Handy–Bessis bounds for a superconducting island with Josephson energy −15 cos φ − 30 sin 2φ

A superconducting island has H = 4n² + V in units of its charging energy e²/2C, with V = −15 cos φ − 30 sin 2φ. The phase φ has period 2π, and n = −i d/dφ counts Cooper pairs, with no cut-off. V has a local minimum of −41.0 at φ ≈ 0.704; a local minimum of −19.9 at φ ≈ −2.26; a local maximum of 19.9 at φ ≈ −0.883; a local maximum of 41.0 at φ ≈ 2.44. Bound the lowest level, E₀.

Bounds, including derived ones, are rounded outwards (lower ones down, upper ones up). Widths come from the printed numbers.

The lowest state has no node, so cₜ = ∫ψ cos tφ dφ and sₜ = ∫ψ sin tφ dφ are the moments of a positive measure. For a test function h, (H − E)h = R with
  R = −4h″ + (−15 cos φ − 30 sin 2φ − E)h.
At E = E₀, ∫Rψ dφ = 0. Taking h = cos tφ and sin tφ gives
  −7.5cₜ₊₁ + [4t² − E]cₜ − 7.5cₜ₋₁ − 15sₜ₊₂ + 15sₜ₋₂ = 0
  15cₜ₊₂ − 15cₜ₋₂ − 7.5sₜ₊₁ + [4t² − E]sₜ − 7.5sₜ₋₁ = 0
With c₀ = 1, in terms of E, c₁, s₁ and c₂,
  s₂ = (−E − 15c₁)/30
  c₃ = (−E + 45c₁ − 16s₁ + 4Es₁)/60
  s₃ = (−15 + 8c₁ − 2Ec₁ − 30s₁ − 15c₂)/30
  c₄ = (675 + 32E − 2E² + 600c₁ − 60Ec₁ − 225c₂)/900
  s₄ = (E − 105c₁ + 16s₁ − 4Es₁ + 128c₂ − 8Ec₂)/120

Their Toeplitz matrix must be positive. Where that fails, some h has R > 0, which the integral above forbids at E₀. At E = −33,
  h = 166 − 100 cos φ − 100 sin φ + cos 2φ + 100 sin 2φ
  h″ = 100 cos φ + 100 sin φ − 4 cos 2φ − 400 sin 2φ
  R = 4728 − 4697.5 cos φ − 2950 sin φ + 799 cos 2φ + 670 sin 2φ − 1507.5 cos 3φ + 750 sin 3φ + 1500 cos 4φ − 15 sin 4φ
R is positive, with minimum 19 at φ ≈ 0.681. As h > 0 too, the local energy E + R/h exceeds E, and E₀ > −33 (Barta).
At E = −27.4,
  h = 6.47 − 3.7 cos φ − 4.1 sin φ + 0.4 cos 2φ + 6 sin 2φ + cos 3φ − sin 3φ − cos 4φ + 0.3 sin 4φ
  h″ = 3.7 cos φ + 4.1 sin φ − 1.6 cos 2φ − 24 sin 2φ − 9 cos 3φ + 9 sin 3φ + 16 cos 4φ − 4.8 sin 4φ
  R = 115.028 − 139.73 cos φ − 103.24 sin φ + 33.11 cos 2φ + 89.55 sin 2φ + 6.4 cos 3φ − 55.15 sin 3φ − 8.9 cos 4φ + 28.92 sin 4φ − 7.5 cos 5φ − 17.25 sin 5φ + 4.5 cos 6φ + 15 sin 6φ
R is positive, with minimum 0.43 at φ ≈ 0.736. Also h > 0, so E₀ > −27.4.
At E = −23.5,
  h = 10.7 − 19 cos φ − 12.5 sin φ + 3.6 cos 2φ + 5 sin 2φ − 3 sin 3φ + cos 4φ
  h″ = 19 cos φ + 12.5 sin φ − 14.4 cos 2φ − 20 sin 2φ + 27 sin 3φ − 16 cos 4φ
  R = 318.95 − 477.5 cos φ − 96.25 sin φ + 284.7 cos 2φ + 7.75 sin 2φ − 222 cos 3φ + 69 sin 3φ + 162.5 cos 4φ − 31.5 sin 4φ − 52.5 cos 5φ − 15 sin 6φ
R is positive, with minimum 0.42 at φ ≈ 0.253. Here h changes sign at φ ≈ −0.441 and 1.75. Kept only where h < 0, so that hR < 0, the test function is a trial state of energy below E, so E₀ < −23.5.
The table has the best bounds found as more moments are used, each with an exactly checked h. Diagonalization guides the search for E. The interval's width is relative to the first excitation energy, E₁ − E₀ ≈ 19.5.

moments up to | matrix size | E₀ | width | seconds
harmonic 2 | 3 | [−41.1, 41.3] | 4.2 | 0.02
harmonic 4 | 5 | [−31.0, 5.5] | 1.9 | 0.02
harmonic 6 | 7 | [−27.0, −24.2] | 0.14 | 0.03
harmonic 8 | 9 | [−26.07, −25.80] | 0.014 | 0.04
harmonic 10 | 11 | [−25.947, −25.930] | 8.7×10⁻⁴ | 0.08
harmonic 12 | 13 | [−25.93885, −25.93821] | 3.3×10⁻⁵ | 0.1
harmonic 14 | 15 | [−25.938539, −25.938520] | 9.7×10⁻⁷ | 0.1
harmonic 16 | 17 | [−25.9385302, −25.9385297] | 2.6×10⁻⁸ | 0.2

E₀ is concave in the coefficient of cos φ in V, with slope ⟨cos φ⟩. The same method gives E₀ ≥ −27.386835 at −17 and E₀ ≥ −24.504868 at −13. The chords to E₀ ≤ −25.9385297 at −15 put ⟨cos φ⟩ in [0.7168, 0.7242], and diagonalization gives 0.7205.

Let E* be the lowest level for V = −15 cos φ − 15 sin 2φ. With test functions h,
  R = −4h″ + (−15 cos φ − 15 sin 2φ − E)h
  −7.5cₜ₊₁ + [4t² − E]cₜ − 7.5cₜ₋₁ − 7.5sₜ₊₂ + 7.5sₜ₋₂ = 0
  7.5cₜ₊₂ − 7.5cₜ₋₂ − 7.5sₜ₊₁ + [4t² − E]sₜ − 7.5sₜ₋₁ = 0
  s₂ = (−E − 15c₁)/15
  c₃ = (−E − 8s₁ + 2Es₁)/15
  s₃ = (−15 + 8c₁ − 2Ec₁ − 15s₁ − 15c₂)/15
At E = −20,
  h = 68 − 20 cos φ − 30 sin φ + cos 2φ + 40 sin 2φ
  h″ = 20 cos φ + 30 sin φ − 4 cos 2φ − 160 sin 2φ
  R = 1210 − 1282.5 cos φ − 870 sin φ + 186 cos 2φ + 645 sin 2φ − 232.5 cos 3φ − 150 sin 3φ + 300 cos 4φ − 7.5 sin 4φ
R is positive, with minimum 7.1 at φ ≈ 0.563. Also h > 0, so E* > −20.
Moments up to harmonic 16 put E* in [−15.6295122, −15.6295121], and E* − E₀ in [10.3090175, 10.3090181].